First hole band in a continuum model of twisted bilayer WSe₂ at 4.5°

Take a moiré period of 4.2 nm and a mass of 0.43 mₑ, rounded so that a wave p = (h, j), in reciprocal vectors 60° apart, costs 264|p|² = 264(h² + hj + j²) meV. Summing over g = (1, 0), (−1, 1), (0, −1), and with illustrative couplings, one valley's holes see −10 Σ cos(g·r + 145°) in layer 1 and −10 Σ cos(g·r − 145°) in layer 2. Tunnelling out of layer 2 multiplies by −6 Σ exp(iq·r), over q = (−1/3, −1/3), (2/3, −1/3), (−1/3, 2/3). Bloch vector k has p = k + G + K in layer 1 and k + G − K in layer 2, with K = (1/3, 1/3). G is any reciprocal vector. With bands E₁(k) ≤ E₂(k) ≤ …, bound the first one's width W and the gap Δ = min E₂ − max E₁, and test whether the band is topological.

Bounds not marked as approximate are rounded outwards (lower ones down, upper ones up), scaled squared distances up and margins down. Percentages and bounds on W and Δ come from the printed numbers.

The potential is at least −27.2 and the tunnelling at most 18 in norm, so H ≥ 264|p|² − 45.2. Using that on the waves beyond a cutoff, in the Schur complement, gives a lower matrix to set against Ritz's. At Γ and ±K, combine each wave with its turns by 120°, which takes (1, 0) to (−1, 1), and by 240°, weighted by 1, ωᵐ and ω²ᵐ, with ω = exp(2πi/3). H conserves this rotation index m, and the waves with |p|² ≤ 1/3 give these small matrices:

k | m | layer: diagonal entry | size of coupling | lowest level ≤ | with more waves
Γ | 0 | 1: 88 − 10 cos 145° ≈ 96.19; 2: 88 − 10 cos 145° ≈ 96.19 | 12 | 84.2 | [84.0, 84.1]
Γ | 1 | 1: 88 − 10 cos 265° ≈ 88.87; 2: 88 − 10 cos 265° ≈ 88.87 | 6 | 82.9 | [82.6, 82.7]
Γ | 2 | 1: 88 − 10 cos 25° ≈ 78.94; 2: 88 − 10 cos 25° ≈ 78.94 | 6 | 73.0 | [72.8, 72.9]
K | 0 | 1: 88 − 10 cos 145° ≈ 96.19; 2: 0 | 6√3 | −1.1 | [−1.7, −1.6]
K | 1 | 1: 88 − 10 cos 25° ≈ 78.94 | – | 79.0 | [78.1, 78.2]
K | 2 | 1: 88 − 10 cos 265° ≈ 88.87 | – | 88.9 | [88.3, 88.4]

Inversion with the layers swapped gives −K the levels of K, with the same m. In the whole zone |k| ≤ 1/√3, and one lower matrix serves for all levels below 84 if the omitted waves lie higher:

waves | omitted waves at least | upper − lower for E₁ and E₂ at the corners
24 | 264(√(13/3) − 1/√3)² − 45.2 ≈ 552 | up to about 0.035

The symmetry k → −k, the rotations and a mirror with complex conjugation leave 1/12 of the zone, a triangle with corners Γ = (0, 0), M = (1/2, 0) and K = (1/3, 1/3). Cut it into cells, and let μ ≤ E₁ be the lower matrix's least eigenvalue. For any point c, μ − 264|k − c|² is concave in k, so its least value at the corners bounds the whole cell. With rounded entries, four triangles give E₁ ≥ −1.9:

corners | μ there | c | 264 × squared distance to c | least difference
Γ, M, (1/6, 1/6) | 72.8, 15.5, 19.8 | (0.37, 0.07) | 44.3, 3.4, 8.2 | 11.6
(1/6, 1/6), (1/3, 1/12), K | 19.8, 14.0, −1.7 | (0.33, 0.33) | 21.2, 15.9, 0.1 | −1.9
(1/3, 1/12), (5/12, 1/6), K | 14.0, 3.6, −1.7 | (0.33, 0.33) | 15.9, 5.3, 0.1 | −1.9
(1/3, 1/12), M, (5/12, 1/6) | 14.0, 15.5, 3.6 | (5/12, 1/6) | 5.5, 5.5, 0 | 3.6

From above, freeze each cell's lowest state at its centre. Its energy is convex in k, so the corners prove E₁ ≤ 81.0:

corners | frozen state's energy there
Γ, (1/4, 0), (1/12, 1/12) | 81.0, 33.6, 47.7
(1/12, 1/12), (1/4, 0), (1/6, 1/6) | 46.4, 35.0, 20.4
(1/6, 1/6), M, K | 20.1, 19.7, −1.2
(1/4, 0), M, (1/6, 1/6) | 34.1, 17.9, 21.7

E₂ is bounded from below like E₁, after adding to the lower matrix a large multiple of the projector on the centre's lowest state, which has rank one. Conversely, E₁ ≤ −1.616 at K, E₁ ≥ 72.808 at Γ and E₂ ≤ 26.025 at M, so Δ ≤ −46.783 and W ≥ 74.424. The slack is the distance to that, as a share of it. Now bisect the worst cell repeatedly, each half keeping its parent's bound if that is better. Here the corner values and distances aren't rounded.

triangles, at most | min E₁ ≥ | max E₁ ≤ | min E₂ ≥ | W ≤ | slack | time
4 | −1.7 | 81.0 | 23.0 | 82.7 | 11% | 69 ms
16 | −1.628 | 72.821 | 25.853 | 74.449 | 0.034% | 0.2 s
64 | −1.628 | 72.821 | 26.023 | 74.449 | 0.034% | 0.6 s

So 74.424 ≤ W ≤ 74.449 and −46.798 ≤ Δ ≤ −46.783 meV. The bands overlap in energy, so these bounds don't show that band 1 is separate, or decide its Chern number.

As the phase varies from its 145°, these are the lowest state's m and the least margin by which it lies below the next:

phase | Γ | K | −K
10° | 0, by 19 | 0, by 80 | 0, by 80
40° | 0, by 12 | 0, by 82 | 0, by 82
70° | 0, by 3.3 | 0, by 82 | 0, by 82
100° | 2, by 5.1 | 0, by 79 | 0, by 79
130° | 2, by 10 | 0, by 79 | 0, by 79
160° | 2, by 5.8 | 0, by 81 | 0, by 81

So bands 1 and 2 touch at Γ between 70 and 100°.